Completing the square for HeH₄⁵⁺ as a piece of the face-centred cubic lattice

Nuclei 1–5, of charges 1, 1, 2, 1, 1, are fixed at (0,1,1), (1,1,0), (2,0,0), (3,0,1) and (4,1,1), in units of 1/√2. An electron in ℝ³, at distances r₁, …, r₅ from them, has H = −½Δ − 1/r₁ − 1/r₂ − 2/r₃ − 1/r₄ − 1/r₅ in atomic units. We bound its ground energy E from below by an inequality that holds point by point.

Bounds are rounded outwards (lower ones down, upper ones up), and the proved floor on W also leaves a small margin. Gaps, and the percentages of them closed, come from the printed numbers.

For any real vector field F, ‖∇ψ + Fψ‖² ≥ 0 shows that E is at least the infimum of W = V + ½div F − ½|F|², V being H's potential. With unit vectors uᵢ pointing away from the nuclei, div uᵢ = 2/rᵢ. So F = u₁ + u₂ + 2u₃ + u₄ + u₅ cancels V exactly, but reaches |F| = 6 far away and proves only E ≥ −18.

The point group C₂ makes the sites within {1,5} and {2,4} equivalent. The distances are
site | to 1 | to 2 | to 3 | to 4 | to 5
1 | 0 | 1 | 1.73 | 2.24 | 2.83
2 | 1 | 0 | 1 | 1.73 | 2.24
3 | 1.73 | 1 | 0 | 1 | 1.73

Keep those cusps but let F = Σ fᵢuᵢ weaken with tᵢ = rᵢ/(rᵢ + 1.2). Then V + ½div F = Σ [(fᵢ − Zᵢ)/rᵢ + ½uᵢ·∇fᵢ], Zᵢ being the charges. Tuning the coefficients, and then searching among round ones nearby, gives
f₁ = 1 + 0.4t₁ − 1.3t₁² + 1.5t₁t₂ − 0.1t₁t₃ − 1.5t₁t₄ + 0.2t₁t₅,
f₂ = 1 − 3.2t₂ − 4.2t₂² + 1.4t₂t₁ + 1.2t₂t₃ + 2.2t₂t₄ − 0.5t₂t₅,
f₃ = 2 − 3.2t₃ − 1.7t₃² + 1.5t₃(t₁+t₅) + 3.4t₃(t₂+t₄),
and the others by symmetry. Far away every t is 1, so Σ fᵢ = 2×0.2 + 2×(−2.1) + 6.9 = 3.1 and W = −4.805. At some nearer points, in floating point, with W from the two rounded columns before it:
point | all tᵢ | all fᵢ | V + ½div F | ½F² | W
centroid | 0.55 0.42 0.33 0.42 0.55 | 0.87 −0.32 2.25 −0.32 0.87 | −4.067 | 1.448 | −5.515
midway 1–2 | 0.29 0.29 0.52 0.62 0.68 | 0.89 0.30 2.24 −1.30 1.01 | −3.651 | 1.023 | −4.674
midway 2–3 | 0.52 0.29 0.29 0.52 0.62 | 0.72 0.26 2.23 −0.99 1.01 | −4.107 | 0.751 | −4.858
midway 1–3 | 0.42 0.29 0.42 0.56 0.64 | 0.81 0.28 2.24 −1.05 1.00 | −4.052 | 1.034 | −5.086
midway 2–4 | 0.56 0.42 0.29 0.42 0.56 | 0.87 −0.34 2.24 −0.34 0.87 | −4.093 | 1.382 | −5.475
At a nucleus W stays finite, but can depend on the direction of approach: −4.29 ± 1.06 at 1, −4.92 ± 0.56 at 2 and −4.70 ± 0.52 at 3. The lowest value that a search finds is −5.530, at the distances 3.0, 2.5, 2.0, 1.2, 0.27 from the nuclei. Points prove nothing between them, so interval arithmetic covers space, up to symmetry, with about 100000 boxes, and proves W ≥ −5.54 in all of them and beyond. Hence E ≥ −5.54.

W is concave in the coefficients, so tuning them is a convex problem. The proved floors below come from unrounded coefficients, tuned with a penalty on their size and a margin far away to spare boxes; the last column is the optimum without those, on sample points and uncertified. If ten million boxes give no proof, the penalty is raised, and the table counts only the last try. Gaps are measured from the top of −5.228 ≤ E ≤ −5.207, which 11 Sturmian shells give in 1.4 s.
terms in fᵢ | coefficients | E ≥ | gap/(−E) | boxes | time | optimum
tᵢ | 3 | −7.5 | 44% | 3000 | 0.2 s | −7.47
up to tᵢ² | 6 | −6.69 | 28% | 20000 | 0.2 s | −6.61
up to tᵢ⁴ | 12 | −5.95 | 14% | 800000 | 1.4 s | −5.83
up to tᵢ², tᵢtⱼ | 16 | −5.51 | 5.8% | 300000 | 1.7 s | −5.49
up to tᵢ³, tᵢtⱼ | 19 | −5.37 | 3.1% | 600000 | 2.8 s | −5.36
up to tᵢ⁴, tᵢtⱼ, tᵢ²tⱼ, tᵢtⱼ² | 42 | −5.252 | 0.86% | 6000000 | 22 s | −5.243

From the optimum −6.61, two more powers of tᵢ close 56% of the gap, and the products tᵢtⱼ instead close 80%. Leaving out one product and its symmetric partners widens the fourth row's optimal gap by under a fifth for t₁t₂ (1 apart), t₁t₃ (1.73 apart), t₁t₄ (2.24 apart), t₁t₅ (2.83 apart), t₂t₃ (1 apart) or t₂t₄ (1.73 apart).